Is the CCSD density matrix that of any state? H₂I⁺ with I–H at 2.8 Å, (8e, 6o)

The model geometry is C2v, with these bond lengths in Å: each I–H 1.63. Angle: H1–I–H2 91°. From there I–H1 and I–H2 are set to 2.8 Å, the pieces moving rigidly. H is the Coulomb Hamiltonian of 8 electrons in the 6 natural orbitals of a ¹A₁ CASSCF/def2-SVP (core potential on I) solution, with 9 inner orbitals (4 a₁, 1 a₂, 2 b₁, 2 b₂) kept full. This finite model is defined by its integrals in double precision, and its lower bounds say nothing about the continuum.

Orbitals (C2v labels; main atomic weights):
1 (b₁): I 5pπ
2 (a₁): I 5s
3 (a₁), 4 (b₂): σ(I–H); I 5p 60%, H 1s 39%
5 (b₂), 6 (a₁): σ*(I–H); H 1s 60%, I 5p 38%

The determinant Φ with occupations |222200⟩ lies at −297.1732 hartree. E is H's lowest singlet eigenvalue, in millihartree (mEh) from there, and −E will be called the correlation energy. Which positivity conditions do the CCSD moments break, and does that take the CCSD energy below E?

Energy bounds are rounded outwards (lower ones down, upper ones up), and the Hartree–Fock, MP2, CCSD and CCSD(T) energies towards E. The bounds' gaps, and the percentages that follow, come from the printed numbers.

⟨H⟩ is linear in the one- and two-electron density matrices (the moments), so its minimum under conditions that every state obeys is a lower bound, here certified in interval arithmetic. The minimizing moments are called the optimum. With annihilators a, occupations n = a†a and their total N, ⟨B†B⟩ ≥ 0 for any linear combination B of monomials aa (D), a†a† (Q) or a†a (G). For aaa (T1) or a†aa (T2), the three-electron terms cancel in ⟨B†B + BB†⟩ ≥ 0. The moments are spin-invariant, and obey the sum rules ⟨X(N − 8)⟩ = ⟨XS_z⟩ = 0 for X = 1 or a†a.

Full CI (37 ¹A₁ functions) gives a state Ψ with the leading weights |222200⟩ 0.640, |221111⟩ 0.150, |222020⟩ 0.078, |220202⟩ 0.077, |220022⟩ 0.033, |220220⟩ 0.011. Ψ proves E ≤ −155.512 and is numerically exact, so a lower bound's gap to that is its own slack. MP2, CCSD (iterated from the CISD amplitudes) and CCSD(T) are floating-point values for the same H, on the restricted Hartree–Fock solution that Φ relaxes to. Its HOMO–LUMO gap is 0.31 hartree. In mEh from Φ, it lies at −13.817, MP2 at −90.214, CCSD at −158.519 and CCSD(T) at −157.988.

The CCSD moments are symmetrized matrix elements between its left (Λ) and right states. They obey the sum rules and give its energy, but since the two states differ, squares need not be positive. Like the optima, they are uncertified. In this selection, n with no arrow counts both spins, and S is an orbital's spin.
rounded mean of | Ψ | CCSD | DQG+T1+T2 | DQG
n₁ | 2.000 | 2.000 | 1.999 | 1.998
n₂ | 1.999 | 1.999 | 1.999 | 1.999
n₃ | 1.607 | 1.555 | 1.608 | 1.605
n₄ | 1.607 | 1.558 | 1.608 | 1.605
n₅ | 0.394 | 0.445 | 0.393 | 0.396
n₆ | 0.393 | 0.442 | 0.393 | 0.396
a†₅↑a†₅↓a₄↓a₄↑ | −0.274 | −0.318 | −0.273 | −0.300
a†₆↑a†₆↓a₃↓a₃↑ | −0.273 | −0.318 | −0.273 | −0.299
a†₅↑a†₅↓a₃↓a₃↑ | −0.103 | −0.049 | −0.102 | −0.094
S₃·S₄ | −0.107 | −0.130 | −0.108 | −0.103
S₃·S₅ | −0.027 | −0.062 | −0.025 | −0.024

An eigenvalue is the least value of a condition's mean square over B with coefficients of norm 1. For the CCSD moments:
condition | eigenvalue | its operator B
D | −0.040 | 0.67 a₆↓a₆↑ − 0.64 a₅↓a₅↑ + 0.27 a₃↓a₃↑ − 0.26 a₄↓a₄↑ + …
Q | −0.040 | 0.66 a†₄↑a†₄↓ − 0.65 a†₃↑a†₃↓ + 0.27 a†₅↑a†₅↓ − 0.26 a†₆↑a†₆↓ + …
G | −0.044 | 0.47 a†₄↑a₆↑ + 0.47 a†₄↓a₆↓ − 0.46 a†₃↑a₅↑ − 0.46 a†₃↓a₅↓ + 0.19 a†₅↑a₃↑ + …
T1 | −0.040 | 0.67 a₆↓a₆↑a₂↑ − 0.64 a₅↓a₅↑a₂↑ + 0.27 a₃↓a₃↑a₂↑ − 0.26 a₄↓a₄↑a₂↑ + …
T2 | −0.044 | 0.46 a†₄↓a₆↓a₂↑ + 0.46 a†₄↑a₆↑a₂↑ − 0.45 a†₃↓a₅↓a₂↑ − 0.45 a†₃↑a₅↑a₂↑ + 0.18 a†₅↑a₃↑a₂↑ + …

CCSD violates D, for example on orbitals 3 [σ(I–H)] and 6 [σ*(I–H)]. Take B₁ = a₃↓a₃↑ and B₂ = a₆↓a₆↑.
rounded mean of | Ψ | CCSD
B₁†B₁ = n₃↑n₃↓ | 0.729 | 0.679
B₂†B₂ = n₆↑n₆↓ | 0.122 | 0.123
B₁†B₂ = a†₃↑a†₃↓a₆↓a₆↑ | −0.273 | −0.318
In the last column the cross term's size exceeds the Cauchy–Schwarz limit √(0.679×0.123) = 0.289. For B = B₁ + 2B₂, ⟨B†B⟩ = 0.679 + 4×0.123 − 4×0.318 = −0.101, against 0.125 in Ψ.

CCSD violates Q, for example on orbitals 4 [σ(I–H)] and 5 [σ*(I–H)]. Take B₁ = a†₅↑a†₅↓ and B₂ = a†₄↑a†₄↓.
rounded mean of | Ψ | CCSD
B₁†B₁ = (1−n₅↑)(1−n₅↓) = 1 − n₅↑ − n₅↓ + n₅↑n₅↓ | 0.728 | 0.680
B₂†B₂ = (1−n₄↑)(1−n₄↓) = 1 − n₄↑ − n₄↓ + n₄↑n₄↓ | 0.122 | 0.123
B₁†B₂ = a₅↓a₅↑a†₄↑a†₄↓ = a†₄↑a†₄↓a₅↓a₅↑ | −0.274 | −0.318
In the last column the cross term's size exceeds the Cauchy–Schwarz limit √(0.680×0.123) = 0.289. For B = B₁ + 2B₂, ⟨B†B⟩ = 0.680 + 4×0.123 − 4×0.318 = −0.100, against 0.120 in Ψ.

CCSD violates G, for example on orbitals 3, 4 [σ(I–H)] and 5, 6 [σ*(I–H)]. Take B₁ = a†₅↓a₃↓ and B₂ = a†₄↑a₆↑.
rounded mean of | Ψ | CCSD
B₁†B₁ = n₃↓(1−n₅↓) = n₃↓ − n₃↓n₅↓ | 0.697 | 0.626
B₂†B₂ = (1−n₄↑)n₆↑ = n₆↑ − n₄↑n₆↑ | 0.090 | 0.069
B₁†B₂ = a†₃↓a₅↓a†₄↑a₆↑ = a†₃↓a†₄↑a₆↑a₅↓ | −0.207 | −0.225
In the last column the cross term's size exceeds the Cauchy–Schwarz limit √(0.626×0.069) = 0.208. For B = B₁ + 3B₂, ⟨B†B⟩ = 0.626 + 9×0.069 − 6×0.225 = −0.103, against 0.265 in Ψ.

CCSD violates T1, for example on orbitals 1 [I 5pπ], 3 [σ(I–H)] and 6 [σ*(I–H)]. Take B₁ = a₃↓a₃↑a₁↑ and B₂ = a₆↓a₆↑a₁↑ (braces are anticommutators).
rounded mean of | Ψ | CCSD
{B₁†, B₁} = n₁↑n₃↑n₃↓ + (1−n₁↑)(1−n₃↑)(1−n₃↓) = 1 − n₁↑ − n₃↑ − n₃↓ + n₁↑n₃↑ + n₁↑n₃↓ + n₃↑n₃↓ | 0.729 | 0.679
{B₂†, B₂} = n₁↑n₆↑n₆↓ + (1−n₁↑)(1−n₆↑)(1−n₆↓) | 0.122 | 0.123
{B₁†, B₂} = [n₁↑ + (1−n₁↑)]a†₃↑a†₃↓a₆↓a₆↑ = a†₃↑a†₃↓a₆↓a₆↑ | −0.273 | −0.318
In the last column the cross term's size exceeds the Cauchy–Schwarz limit √(0.679×0.123) = 0.289. For B = B₁ + 2B₂, ⟨B†B + BB†⟩ = 0.679 + 4×0.123 − 4×0.318 = −0.101, against 0.125 in Ψ.

CCSD violates T2, for example on orbitals 1 [I 5pπ], 4 [σ(I–H)] and 5 [σ*(I–H)]. Take B₁ = a†₁↓a₅↓a₅↑ and B₂ = a†₁↓a₄↓a₄↑.
rounded mean of | Ψ | CCSD
{B₁†, B₁} = (1−n₁↓)n₅↑n₅↓ + n₁↓(1−n₅↑)(1−n₅↓) = n₁↓ − n₁↓n₅↑ − n₁↓n₅↓ + n₅↑n₅↓ | 0.728 | 0.680
{B₂†, B₂} = (1−n₁↓)n₄↑n₄↓ + n₁↓(1−n₄↑)(1−n₄↓) | 0.122 | 0.123
{B₁†, B₂} = [(1−n₁↓) + n₁↓]a†₅↑a†₅↓a₄↓a₄↑ = a†₅↑a†₅↓a₄↓a₄↑ | −0.274 | −0.318
In the last column the cross term's size exceeds the Cauchy–Schwarz limit √(0.680×0.123) = 0.289. For B = B₁ + 2B₂, ⟨B†B + BB†⟩ = 0.680 + 4×0.123 − 4×0.318 = −0.100, against 0.120 in Ψ.

The lower bounds L are:
conditions | L | gap over −E | seconds
DQ | −266.385 | 71% | 0.02
DQG | −159.130 | 2.3% | 0.06
DQG+T1 | −156.555 | 0.67% | 0.07
DQG+T1+T2 | −155.697 | 0.12% | 0.3
Each comes with an identity ⟨H⟩ − L = a sum of squares, which holds for any moments that obey the sum rules. Split by condition, the certificates found give, in mEh:
certificate | moments | D | Q | G | T1 | T2 | rounding | ⟨H⟩ − L
DQ | Ψ | 0.893 | 109.979 | – | – | – | 0.001 | 110.873
DQ | CCSD | −1.532 | 109.398 | – | – | – | 0.000 | 107.866
DQG | Ψ | 0.168 | 0.694 | 2.756 | – | – | 0.000 | 3.618
DQG | CCSD | −0.866 | −0.885 | 2.361 | – | – | 0.001 | 0.611
DQG+T1 | Ψ | 0.000 | 0.345 | 0.326 | 0.372 | – | 0.000 | 1.043
DQG+T1 | CCSD | 0.000 | −0.670 | −0.047 | −1.246 | – | −0.001 | −1.964
DQG+T1+T2 | Ψ | 0.000 | 0.013 | 0.000 | 0.048 | 0.122 | 0.002 | 0.185
DQG+T1+T2 | CCSD | 0.000 | −0.649 | 0.000 | −1.400 | −0.774 | 0.001 | −2.822

DQG+T1 already shows that CCSD is below E, and DQG+T1+T2 puts it at least 2.822 mEh below (about 1.8% of −E). The most negative term of the DQG+T1 certificate is from T1. DQG+T1 already shows that CCSD(T) is below E, and DQG+T1+T2 puts it at least 2.291 mEh below (about 1.5% of −E). MP2 is at least 65.298 mEh above E (about 42% of −E).